Three charges in a plane: a moment bootstrap for the energy, and which identities to add

Particles 1 and 2 move in the xy plane with masses 1 and 4 and charges −1 and −1, around a fixed particle 3 of charge 4. The distances of 1 and 2 from 3 are a and b, and from each other u. Throughout, ∇² stands for Σ∇ᵢ²/mᵢ and ∇f·∇g for Σ∇ᵢf·∇ᵢg/mᵢ, summed over the moving particles. E is the ground-state energy. In units with ħ = 1, in which the Coulomb energy of unit charges at unit distance is 1,
  H = −∇²/2 + V, with V = −4/a − 4/b + 1/u.
A large variational calculation gives E ≈ −147.050 (computed), and the continuum starts at −128. The task is to prove a lower bound without a basis set.

The configurations are |a − b| ≤ u ≤ a + b. The cosines of the triangle's angles at 1, 2 and 3 are c₁ = (a² + u² − b²)/(2au), c₂ = (b² + u² − a²)/(2bu) and c = (a² + b² − u²)/(2ab). The lowest state is unique and has no nodes, so it is a function of a, b and u. With Δ = ∇²,
  |∇a|² = 1, |∇b|² = 1/4, |∇u|² = 5/4, ∇a·∇b = 0, ∇a·∇u = c₁, ∇b·∇u = c₂/4, Δa = 1/a, Δb = 1/(4b), Δu = 5/(4u).

Let ψ be the lowest state, ⟨X⟩ the mean of X with weight |ψ|², and g = ∇ ln ψ. For any function f, ⟨f(H − E)⟩ = 0, which after integrating by parts reads
  ⟨f|g|²/2 + f(V − E) − Δf/4⟩ = 0.
For any vector field Y, integrating by parts gives
  ⟨Y·g + div Y/2⟩ = 0,
where div(h∇v) = ∇h·∇v + hΔv. Here Y and ∇f must stay bounded near the charges, have no jumps, and grow at most like a power, so that no boundary term is left. The bootstrap keeps a few of these identities, forgets that they come from a wave function, and allows any probability distribution of the configuration and of g that satisfies them. The bound is the lowest energy of any allowed distribution. An identity that this distribution already satisfies can't improve it alone. One that it violates may not either, if other distributions tie with it. To prove a bound, add the identities with multipliers, so that f and Y become sums, and κ multiplies the virial theorem, ⟨|g|²/2 − V′/2⟩ = 0, where V′ is the derivative of V with respect to a dilation, which multiplies each term by its degree in length. Completing the square in g gives
  ⟨f(V − E) − κV′/2 − Δf/4 + div Y/2 − |Y|²/(2(f + κ))⟩ ≤ 0, provided that f ≥ 0 and f + κ ≥ 0.
So if the function in these brackets is nowhere negative with E₀ in place of E, then (E − E₀)⟨f⟩ ≥ 0, and E ≥ E₀. “Proved” means that this was verified rigorously for all configurations by Bernstein subdivision. Proved bounds are rounded down, and the gaps and their percentages come from the bounds and E as printed. Limits are for ε → 0⁺, and a vanishing probability can still add to a mean that is large there. The distributions are rounded, so they meet even the kept identities only to within about 3% of their terms.

Each round scans a list of 30 simple identities for single additions, taking each f with its matching Y. It also looks for groups, by adding all the identities up to some degree and, if they gain, dropping the least useful in turn. It sets aside additions that gain too little, are numerically doubtful, or would bring more than 8 new identities or 20 in all. Of the rest it keeps the one with the largest estimate of ln(old gap/new gap)/(n + 1), even if another has a better bound. Here n is the number of identities added, and the gap is to the computed E. Any other additions shown are picked afterwards, and only if their bounds are worse and don't nearly tie. The tests on the distributions also come afterwards, and play no part in the choice.

Start with (1), (2) and (3):
  (1) f = 1: ⟨|g|²⟩/2 − 4⟨1/a⟩ − 4⟨1/b⟩ + ⟨1/u⟩ − E = 0.
  (2) Y = ∇a: ⟨∇a·g⟩ + ⟨1/a⟩/2 = 0.
  (3) Y = ∇b: ⟨∇b·g⟩ + ⟨1/b⟩/8 = 0.
With f = 1 and Y = 8∇a + 32∇b, E ≥ −160 is proved, which leaves a gap of 13 to the computed E.
The allowed distribution with the lowest energy is about this one (computed), which no wave function has:
  probability 1 at a = 1/ε + 0.05, b = 0.05, u = 1/ε (particle 1 far away, in line on the same side of 3), with g = −8∇a − 32∇b
  probability 44ε at a = 0.05 + ε, b = ε, u = 0.05 (particle 2 at 3, in line on the same side of 3), with g = −8∇a − 32∇b
  probability 16ε at a = ε, b = 0.05 + ε, u = 0.05 (particle 1 at 3, in line on the same side of 3), with g = −8∇a − 32∇b

Round 1. Some of the candidate identities, tested on this distribution with E = −160:
  (4) Y = ∇u: ⟨∇u·g⟩ + 5⟨1/u⟩/8 = 0.
    Here the left side is 0 + 0 ≈ 0.00.
  (5) The virial theorem, from ⟨[H, G]⟩ = 0 for the generator G of dilations: ⟨|g|²⟩/2 − 2⟨1/a⟩ − 2⟨1/b⟩ + ⟨1/u⟩/2 = 0.
    Here the left side is 160 − 32 − 128 + 0 ≈ 0.
  (6) f = ab: ⟨ab|g|²⟩/2 − ⟨a/b⟩/16 − ⟨b/a⟩/4 − 4⟨a⟩ + ⟨ab/u⟩ − 4⟨b⟩ − E⟨ab⟩ = 0.
    Here the left side tends to +∞.
  (7) Y = ab∇a: ⟨ab∇a·g⟩ + ⟨b⟩ = 0.
    Here the left side tends to −∞.
  (8) Y = ab∇b: ⟨ab∇b·g⟩ + ⟨a⟩/4 = 0.
    Here the left side tends to −∞.
  (9) f = b: ⟨b|g|²⟩/2 − ⟨1/b⟩/16 − 4 − 4⟨b/a⟩ + ⟨b/u⟩ − E⟨b⟩ = 0.
    Here the left side is 8.00 − 4.00 − 4.00 − 3.20 + 0 + 8.00 ≈ 4.80.
  (10) Y = b∇a: ⟨b∇a·g⟩ + ⟨b/a⟩/2 = 0.
    Here the left side is −0.400 + 0.400 ≈ 0.000.
  (11) Y = b∇b: ⟨b∇b·g⟩ + 1/4 = 0.
    Here the left side is −0.400 + 0.250 ≈ −0.150.
  (12) f = a: ⟨a|g|²⟩/2 − ⟨1/a⟩/4 − 4 − 4⟨a/b⟩ + ⟨a/u⟩ − E⟨a⟩ = 0.
    Here the left side tends to +∞.
  (13) Y = a∇b: ⟨a∇b·g⟩ + ⟨a/b⟩/8 = 0.
    Here the left side tends to −∞.
Adding identities to those kept so far would give (computed):
  (4): no gain (meaning under about 1% of what is left to gain)
  (5): no gain
  (6), (7) and (8): no gain
  (5), (9), (10), (11), (12) and (13): E ≥ −153.6
  (9), (10) and (11): no gain
Keep (5), (9), (10), (11), (12) and (13). With f = 1 + 0.93a + 3.36b, Y = (8.87 + 27b)∇a + (35.3 + 30a + 100b)∇b and κ = 0.1, E ≥ −153.8 is proved, which leaves a gap of 6.8.
The allowed distribution with the lowest energy is about this one (computed), which no wave function has:
  probability 0.57 at a = 0.146, b = 0.0139, u = 0.1599 (in line on opposite sides of 3), with g = −7.2∇a − 32∇b
  probability 0.3 at a = 0.142, b = 0.0177, u = 0.1597 (in line on opposite sides of 3), with g = −7.2∇a − 32∇b
  probability 0.13 at a = 0.048, b = 0.14, u = 0.188 (in line on opposite sides of 3), with g = −7.8∇a − 31.4∇b
  probability 5.8ε² at a = ε², b = ε + ε², u = ε (both at 3, in line on the same side of 3), with g = −8.1∇a − 32.1∇b
  probability 5.1ε² at a = ε + ε², b = ε², u = ε (both at 3, in line on the same side of 3), with g = −8.1∇a − 32.1∇b

Round 2. Some of the candidate identities, tested on this distribution with E = −153.8:
  (14) Y = u∇a: ⟨u∇a·g⟩ + ⟨u/a⟩/2 + ⟨c₁⟩/2 = 0.
    Here the left side is −1.19 + 0.74 + 0.50 ≈ 0.05.
  (4) as above.
    Here the left side is −15.3 + 3.8 ≈ −11.5.
  (15) f = u: ⟨u|g|²⟩/2 − 5⟨1/u⟩/16 + 1 − 4⟨u/a⟩ − 4⟨u/b⟩ − E⟨u⟩ = 0.
    Here the left side is 25.2 − 1.9 + 1.0 − 5.9 − 37.8 + 25.1 ≈ 5.7.
  (16) Y = u∇b: ⟨u∇b·g⟩ + ⟨u/b⟩/8 + ⟨c₂⟩/8 = 0.
    Here the left side is −1.30 + 1.18 + 0.13 ≈ 0.01.
Adding identities to those kept so far would give (computed):
  (14): E ≥ −153.5
  (4): E ≥ −152.8
  (14), (15) and (16): E ≥ −151.0
Keep (14), (15) and (16). Leaving one of them out would give, for example (computed):
  (14) and (15) alone: E ≥ −152.5
  (15) and (16) alone: E ≥ −152.3
With f = 1 + 44a + 289.1b + 15u, Y = (66 + 2210b + 380u)∇a + (321.3 + 1700a + 9000b + 200u)∇b and κ = 9, E ≥ −151.1 is proved, which leaves a gap of 4.1.
The allowed distribution with the lowest energy is about this one (computed), which no wave function has:
  probability 0.54 at a = 0.1729, b = 0.0179, u = 0.155 (in line on the same side of 3), with g = −6.6∇a − 32.2∇b
  probability 0.34 at a = 0.119, b = 0.0105, u = 0.1295 (in line on opposite sides of 3), with g = −6.8∇a − 31.9∇b
  probability 0.12 at a = 0.027, b = 0.084, u = 0.057 (in line on the same side of 3), with g = −7.5∇a − 31.2∇b
  probability 3.2ε² at a = ε², b = ε + ε², u = ε (both at 3, in line on the same side of 3), with g = −6.6∇a − 32.1∇b
  probability 0.0047ε² at a = 1/ε², b = 1/ε² + 1/ε, u = 1/ε (both far away, in line on the same side of 3), with g = −6.6∇a − 32.1∇b
  probability 0.0038ε² at a = 1/ε, b = 1/ε² + 1/ε, u = 1/ε² (both far away, in line on the same side of 3), with g = −8.5∇a − 30.3∇b

Round 3. Some of the candidate identities, tested on this distribution with E = −151.1:
  (4) as above.
    Here the left side is −4.28 + 5.13 ≈ 0.85.
  (17) f = b²: ⟨b²|g|²⟩/2 − 1/4 − 4⟨b²/a⟩ + ⟨b²/u⟩ − 4⟨b⟩ − E⟨b²⟩ = 0.
    Here the left side tends to +∞.
  (18) Y = b²∇a: ⟨b²∇a·g⟩ + ⟨b²/a⟩/2 = 0.
    Here the left side tends to −∞.
  (19) Y = b²∇b: ⟨b²∇b·g⟩ + 3⟨b⟩/8 = 0.
    Here the left side tends to −∞.
Adding identities to those kept so far would give (computed):
  (4): E ≥ −150.6
  (17), (18) and (19): E ≥ −150.1
Keep (17), (18) and (19). With f = 1 + 45.87a + 276b + 13.5u + 230b², Y = (67 + 2080b + 350u + 3000b²)∇a + (314.2 + 1700a + 9000b + 200u + 5000b²)∇b and κ = 9, E ≥ −150.2 is proved, which leaves a gap of 3.2.
One more round was tried, but did not end in a better proved bound.

With 15 identities, the gap is 24% of the first one, and 17% of the binding energy.